The saturation field of the spin-1 Heisenberg AB₂ chain

Each cell n ∈ ℤ has spins aₙ, bₙ and cₙ of length 1 (ħ = 1), and

H = H₀ − h Sᶻ_total, with H₀ = Σₙ [aₙ·bₙ + aₙ·cₙ + bₙ·aₙ₊₁ + cₙ·aₙ₊₁].

Bracket h_sat, the least h at which the polarized state is a ground state.

Upper bounds are rounded up, after adding a tiny safety margin.

The polarized state has ⟨H₀⟩ = 4 per cell. A magnon (one spin lowered by a step) of momentum k costs an eigenvalue of h + T, where the Hermitian matrix T has

T_aa = −4, T_bb = −2, T_cc = −2, T_ab = 1 + e^(−ik), T_ac = 1 + e^(−ik), T_bc = 0.

With u = cos k, det(h + T) = (h − 2)(h² − 6h − 4u + 4). This is h(h − 6)(h − 2) at k = 0 and (h − 4)(h − 2)² at k = π. Over all k, the largest root in h occurs at k = 0. Below it a magnon lowers the energy, so h_sat ≥ h₁ = 6, where det(h + T) = −16(u − 1).

For each spin let ν = s − Sᶻ and β = S⁺/√(2s). Then, summing the quadratic form over sites, H = const + β†(h + T)β + V, with

V = Σₙ [ν(aₙ)ν(bₙ) + ν(aₙ)ν(cₙ) + ν(bₙ)ν(aₙ₊₁) + ν(cₙ)ν(aₙ₊₁) + (h − 4) ν(aₙ)(ν(aₙ) − 1)/2 + (h − 2) ν(bₙ)(ν(bₙ) − 1)/2 + (h − 2) ν(cₙ)(ν(cₙ) − 1)/2].

At h = 6, with |A|² = A†A, β†(h + T)β = Σₙ [(1/8) |a⁺ₙ + 4b⁺ₙ + a⁺ₙ₊₁|² + (1/8) |a⁺ₙ + 4c⁺ₙ + a⁺ₙ₊₁|² + (1/4) |a⁺ₙ − a⁺ₙ₊₁|²]. Every part is nonnegative at h₁, so h_sat = h₁ exactly.

For comparison, H is the sum of the translates of

K = a₁·b₁ + a₁·c₁ + b₁·a₂ + c₁·a₂ − h[(1/2) (aᶻ₁ + aᶻ₂) + bᶻ₁ + cᶻ₁],

whose polarized state lies below all its states with 1, 2, 3 and 4 magnons beyond h ≈ 6.00000, 5.414, 4.878 and 4.406 respectively (no larger number needs more than the highest of these), so h_sat ≤ 6.00001.

With coupling g on cₙ·aₙ₊₁, the cluster c₁…b₃ confirms each h₁ as h_sat to 0.00001:

g | h₁ | reached at
−1 | 4 | k = 0
0.25 | 5 | k = 0
0.5 | (7 + √13)/2 ≈ 5.3028 | k = 0
1.5 | (9 + √21)/2 ≈ 6.7913 | k = 0
2 | 5 + √7 ≈ 7.6458 | k = 0
3 | 6 + 2√3 ≈ 9.4641 | k = 0